Is Seidl's plan optimal for three electrons with a softened Coulomb repulsion?

On a continuous line, the unit cells from x = 0 to 10 have constant densities ρ = A 0.15, B 0.35, C 0.45, D 0.4, E 0.2, F 0.1, G 0.15, H 0.35, J 0.45, K 0.4. Pairs at distance d repel with w = 1/√(d² + 6.25). V is the least mean repulsion of any plan, a joint distribution of the 3 positions with density ρ.

Bounds on V are rounded outwards (lower ones down, upper ones up), and percentages come from the printed numbers. Numbers after “at least” are rounded down, and those after “within” up, as is the constant κ.

With ∫xρ = 15.8 and ∫x²ρ = 110.500, the mean d² of a pair is at most (110.500 − 249.64/3) ≈ 27.29, which would need a fixed centre of mass. As w is falling and convex in d², V ≥ 0.518.

The running totals of ρ are 0.15, 0.5, 0.95, 1.35, 1.55, 1.65, 1.8, 2.15, 2.6, 3. Seidl's plan puts particles where they reach t, t + 1 and t + 2, for t uniform in (0, 1), moving linearly through
t | positions | repulsion, at the unrounded positions
0 | 0, 3.13, 7.57 | 0.571
0.15 | 1, 3.5, 8 | 0.612
0.35 | 1.57, 4, 8.44 | 0.620
0.5 | 2, 4.75, 8.78 | 0.618
0.55 | 2.11, 5, 8.89 | 0.616
0.6 | 2.22, 5.5, 9 | 0.613
0.65 | 2.33, 6, 9.13 | 0.613
0.8 | 2.67, 7, 9.5 | 0.620
0.95 | 3, 7.43, 9.88 | 0.619
1 | 3.13, 7.57, 10 | 0.620
Integrating over t gives V ≤ 0.6131871. The plan would be optimal if w were convex in d, but w is concave below d ≈ 1.77. The tangent at d = 3.19 stays under w down to 0, and using it on that stretch makes w convex and gives V ≥ 0.6110964. The two differ because neighbours come within 2.43.

A plan on cell centres becomes a continuous one, with the same distances, when all particles slide together across their cells. This one gives V ≤ 0.6215:
probability | cells | d | repulsion, rounded
0.15 | ADH | 3, 7, 4 | 0.2561 + 0.1345 + 0.2120 = 0.6026
0.2 | BDJ | 2, 7, 5 | 0.3123 + 0.1345 + 0.1789 = 0.6257
0.15 | BEJ | 3, 7, 4 | 0.2561 + 0.1345 + 0.2120 = 0.6026
0.05 | CEJ | 2, 6, 4 | 0.3123 + 0.1538 + 0.2120 = 0.6781
0.05 | CFJ | 3, 6, 3 | 0.2561 + 0.1538 + 0.2561 = 0.6660
0.05 | CFK | 3, 7, 4 | 0.2561 + 0.1345 + 0.2120 = 0.6026
0.15 | CGK | 4, 7, 3 | 0.2120 + 0.1345 + 0.2561 = 0.6026
0.15 | CHK | 5, 7, 2 | 0.1789 + 0.1345 + 0.3123 = 0.6257
0.05 | DHK | 4, 6, 2 | 0.2120 + 0.1538 + 0.3123 = 0.6781

For a lower bound, take any plan and round each coordinate up or down at random, independently and without bias, to a mesh of spacing h. That adds a variance of h²/6 on average, so if w″ ≤ κ the repulsion rises by at most κh²/6 for each pair, or κh²/2 in all. Here w″ peaks at d² = 9.375, and κ = 0.013 suffices. Whatever the plan, each cell's weight goes equally to its ends, giving node occupations m. So for any potential u on the nodes, the rounded plan costs at least the mesh bound, Σmu + min(repulsion − Σu), minimized over all their configurations. For h = 1, with an optimal u rounded:
x = 0, 1, 2, 3, 4, 5, 6, 7, 8, 9, 10: m = 0.075, 0.25, 0.4, 0.425, 0.3, 0.15, 0.125, 0.25, 0.4, 0.425, 0.2; u = 0, 0.0715, 0.1471, 0.2035, 0.1803, 0.1572, 0.1572, 0.1763, 0.1995, 0.1471, 0.0715
Rounded down, Σmu is 0.46121 and the minimum is 0.15120, with particles at 2, 5 and 9.

Finer meshes, with upper bounds from sliding plans across cells of side h (the best of which stands for V in gap/V), give
h | nodes | mesh bound | κh²/2, rounded up | V ≥ | V ≤ | gap/V | time
1 | 11 | 0.6124 | 0.0065 | 0.6059 | 0.6215 | 2.5% | 0.01 s
1/2 | 21 | 0.6131 | 0.0017 | 0.6114 | 0.6150 | 0.59% | 0.01 s
1/4 | 41 | 0.61299 | 0.00041 | 0.61258 | 0.61376 | 0.19% | 0.02 s
1/8 | 81 | 0.613174 | 0.000102 | 0.613072 | 0.613289 | 0.035% | 0.08 s
1/16 | 161 | 0.613191 | 0.000026 | 0.613165 | 0.613207 | 0.0068% | 0.4 s
1/32 | 321 | 0.6131875 | 0.0000064 | 0.6131811 | 0.6131930 | 0.0019% | 3 s

The best of these bounds are 0.6131811 ≤ V ≤ 0.6131871, so Seidl's plan is within 0.00098%, but not proved optimal. Changing the range in w = 1/√(d² + s), and taking the better of the mesh h = 1/16 and the bounds from Seidl's plan:
s | V ≥ | V ≤ | Seidl's plan | which is
1 | 0.7260 | 0.7261 | 0.7261 | optimal, as the tangent at d = 1.28 leaves w unchanged at all its distances
2.25 | 0.6919 | 0.6920 | 0.6920 | optimal, as the tangent at d = 1.91 leaves w unchanged at all its distances
16 | 0.50258 | 0.50261 | 0.50471 | too high by at least 0.41%
56.25 | 0.3358 | 0.3359 | 0.3397 | too high by at least 1.1%